Three bosons in a double well, in one dimension

Three bosons (ħ = m = 1) move in the continuum on the whole line, in the potential v(x) = −4 exp(−(x + 1.5)²) − 4.5 exp(−(x − 1.5)²). They have the softened dipolar repulsion w(r) = 1/(r² + 0.5625)^(3/2). E is the lowest level, and E′ the second level.

Bounds, including those on v, orbital energies and Onsager's cost, are rounded outwards (lower ones down, upper ones up). Gaps come from the printed numbers.

Cutting the line at ±25 with Neumann conditions can only lower E, and v ≥ −0.001 outside. With one, two or three particles out there, their repulsion dropped and the rest bounded as below, the energy is at least −5.936 − 0.001 = −5.937, −3.199 − 2 × 0.001 = −3.201 or −3 × 0.001 = −0.003. So a lower bound for |x| < 25 holds on the whole line, up to −5.937.

Inside the cuts, orbitals 1 to 4 have energies of at least −3.199, −2.784, −1.157, −0.687. Dropping w gives E ≥ −3 × 3.199 = −9.597.

Onsager: w is positive definite, so the three particles with countercharges 0.8 and 1 at −1.5 and 1.5 have energy ≥ 0, self-terms included. In place of their repulsion, v gains 0.8w(|x + 1.5|) + w(|x − 1.5|), at a cost of ½(3 + 0.8² + 1²)w(0) + 0.8w(3) ≤ 5.527. The new levels inside the cuts give E ≥ −3 × 1.586 − 5.527 = −10.285, worse than dropping w.

A preliminary trial state gives E ≤ −7.75. Bazley's inequality w ≥ P[P(w + c)⁻¹P]⁻¹P − c holds for any projection P and shift c > 0. If P keeps the orbital products with energy under the cutoff −7.75 + 3c, all others stay at or above −7.75, and a finite matrix gives the bound. Projected singly, the pairs in the orbitals (1,1,1), even or odd under exchange, would trade means for harmonic means:
pair | number | ⟨w⟩ | 1/⟨1/(w + 0.3)⟩ − 0.3
(1,1) even | 3 | 1.417 | 1.014
First order is about −9.597 + 3 × 1.417 ≈ −5.346. The cutoff −6.85 keeps seven states and gives −8.043. The final trial state's main configurations in the first eight orbitals have these uncertified weights.
orbitals | energy | in that matrix's lowest state | in the final trial state
(1,1,2) | −2 × 3.199 − 2.784 = −9.182 | 0.9766 | 0.9414
(1,1,1) | −3 × 3.199 = −9.597 | 0.0206 | 0.0183
(1,2,2) | −3.199 − 2 × 2.784 = −8.767 | 0.0013 | 0.0087
(2,3,3) | −2.784 − 2 × 1.157 = −5.098 | left out | 0.0052
(2,3,4) | −2.784 − 1.157 − 0.687 = −4.628 | left out | 0.0028
(1,2,4) | −3.199 − 2.784 − 0.687 = −6.670 | left out | 0.0021
all others | – | 0.0015 | 0.0215

Rayleigh–Ritz with walls at ±25 gives upper bounds, and gaps are relative to w's effect, 1.83.
c | cutoff | Neumann states | lower | upper | gap | time
0.3 | −6.85 | 7 | −8.05 | −7.66 | 21% | 40 ms
0.7 | −5.65 | 40 | −7.93 | −7.69 | 13% | 60 ms
1.5 | −3.25 | 190 | −7.812 | −7.755 | 3.1% | 0.17 s
2 | −1.75 | 760 | −7.794 | −7.762 | 1.7% | 0.56 s
With fewer states, Neumann cuts at ±2 give −8.944 inside but only −10.698 outside, and walls there give −5.149. Neumann cuts at ±4 give −7.775 inside and −5.945 outside, and walls there give −7.768. Altogether −7.775 ≤ E ≤ −7.768, with the lower bound from the cuts at ±4 and the upper bound from the walls at ±4.

The same method encloses the other states.
state | bound without w (inside the cuts) | main orbitals and weight | lower | upper | minus E
second level | −9.182 | (1,2,2), 95% | −7.388 | −7.356 | [0.380, 0.419]
third level | −8.767 | (1,2,3), 64% | −6.023 | −5.977 | [1.745, 1.798]

Other repulsions give:
w | E | E′ − E
0.1/(r² + 0.5625)^(3/2) | [−9.1833, −9.1808] | [0.1623, 0.1660]
0.25/(r² + 0.5625)^(3/2) | [−8.8236, −8.8184] | [0.2724, 0.2896]
0.5/(r² + 0.5625)^(3/2) | [−8.462, −8.447] | [0.401, 0.431]
1.5/(r² + 0.5625)^(3/2) | [−7.208, −7.141] | [0.332, 0.464]